Magnetization steps of spins 3/2 on an icosahedron

All 12 sites have spin s = 3/2. H = Σ J Sᵢ·Sⱼ over 30 bonds:
J = 1 on the path 1–2–…–12, 1–3, 1–6, 1–10, 1–12, 2–4, 2–9, 2–10, 3–5, 3–6, 4–8, 4–9, 5–7, 5–8, 6–12, 7–11, 7–12, 8–11, 9–11, 10–12
Bound the lowest energy E(S) of each total spin. With M the total Sᶻ, which M are provably the ground state's in H − hM?

Bounds on E(S) are rounded outwards (lower ones down, upper ones up), and the largest ε is rounded up. Gaps, steps and percentages come from the printed numbers.

The polarized state has E(18) = 30×2.25 = 67.5. A magnon Σ uᵢS⁻ᵢ lowers this by ε if εuᵢ = Σⱼ J sⱼ(uᵢ − uⱼ). Here Σⱼ J sⱼ is 7.5 on every site, which leads to ε(ε − 9)⁵(ε² − 15ε + 45)³ = 0. The largest ε is the top root of ε² − 15ε + 45, just under 10.8542 (3-fold). With each spin split into 2s spins 1/2, magnons are bosons whose hard cores and SᶻSᶻ repulsion (J > 0) only raise the energy, so E(18 − k) ≥ 67.5 − 10.8542k, and ε is the saturation field.

For S = 9, split H − 6.25M into solvable pieces and their symmetry images, whose minima add up to a lower bound. S(A) sums the spins on the sites A. M′ is a piece's own M:
  0.25 S(1,2,3)² − 1.25M′ is least at spin 3/2: 0.25×3.75 − 1.25×(3/2) = −0.9375 [20 images]
Bonds in several pieces get their full J: 2×0.5 = 1 on 1–2 (and bonds equivalent by symmetry). The pieces' fields total 5×1.25 = 6.25 on every site. Subtract the squares' s(s+1) terms, 56.25. The sum is −20×0.9375 − 56.25 = −75, so at M = S, E(S) ≥ −75 + 6.25S.

A moment bound minimizes ⟨H⟩ requiring only ⟨O†O⟩ ≥ 0 for spin polynomials O of a given degree (at degree 3, scalars and vectors on connected sites), and that S² acts as S(S+1) in the moments used. From degree 2 it also uses two facts about a sector's lowest state: ⟨[H, Sᵢ·Sⱼ×Sₖ]⟩ = 0, and ⟨[O, [H, O]]⟩ ≥ 0 for O = Σ c Sᵢ·Sⱼ. At S = 9 the sizes are 3 (<0.1 s), 39 (<0.1 s) and 320 (0.5 s) moments. Certified bounds on E(S), with the pieces retuned for each S:
S | multiplets | magnons ≥ | pieces ≥ | degree 1 ≥ | degree 2 ≥ | degree 3 ≥ | trial ≤
17 | 11 | 56.64 | 56.25 | 41.94 | 56.26 | 56.62 | 56.65
16 | 66 | 45.79 | 45.00 | 31.69 | 45.67 | 46.13 | 46.34
15 | 286 | 34.93 | 33.75 | 22.04 | 35.72 | 36.24 | 36.60
14 | 989 | 24.08 | 22.50 | 13.00 | 26.38 | 26.95 | 27.48
13 | 2871 | 13.22 | 13.75 | 4.56 | 17.66 | 18.26 | 18.95
12 | 7216 | 2.37 | 5.00 | −3.28 | 9.56 | 10.16 | 11.05
11 | 16,016 | −8.48 | −3.75 | −10.52 | 2.08 | 2.67 | 3.76
10 | 31,812 | −19.34 | −12.50 | −17.15 | −4.79 | −4.21 | −2.90
9 | 57,068 | −30.19 | −18.75 | −23.18 | −11.05 | −10.48 | −8.94
8 | 93,016 | −41.05 | −25.00 | −28.61 | −16.70 | −16.13 | −14.29
7 | 138,216 | −51.90 | −31.25 | −33.43 | −21.72 | −21.17 | −19.36
6 | 187,396 | −62.76 | −37.50 | −37.65 | −26.13 | −25.57 | −23.94
5 | 231,308 | −73.61 | −41.25 | −41.27 | −29.92 | −29.34 | −27.84
4 | 258,192 | −84.46 | −45.00 | −44.29 | −33.08 | −32.48 | −31.13
3 | 256,816 | −95.32 | −48.75 | −46.70 | −35.61 | −34.99 | −33.76
2 | 220,286 | −106.17 | −52.50 | −48.51 | −37.51 | −36.85 | −35.71
1 | 149,226 | −117.03 | −52.50 | −49.71 | −38.77 | −38.07 | −37.03
0 | 52,844 | −127.88 | −52.50 | −50.32 | −39.39 | −38.60 | −37.70

Relative to the spectrum's width, about 67.5 + 37.7 = 105.2, the worst gaps to the trial energies are 86% for magnons (at S = 0), 16% for pieces (at S = 2), 14% for degree 1 (at S = 17), 2.3% for degree 2 (at S = 8) and 1.7% for degree 3 (at S = 8).

M = S is lowest wherever its trial energy − hS is below the lower bound − hS′ of every other spin S′. That proves these steps below saturation:
  M = 16 between h = 46.34 − 36.24 = 10.1 and 56.64 − 46.34 = 10.3
  M = 17 between h = 56.65 − 46.13 = 10.52 and 67.5 − 56.65 = 10.85
The widest of these, at 17/18 of the full M, spans 3.0% of the saturation field. The table leaves M = 0, 1, 2, 3, 4, 5, 6, 7, 8, 9, 10, 11, 12, 13, 14 and 15 undecided.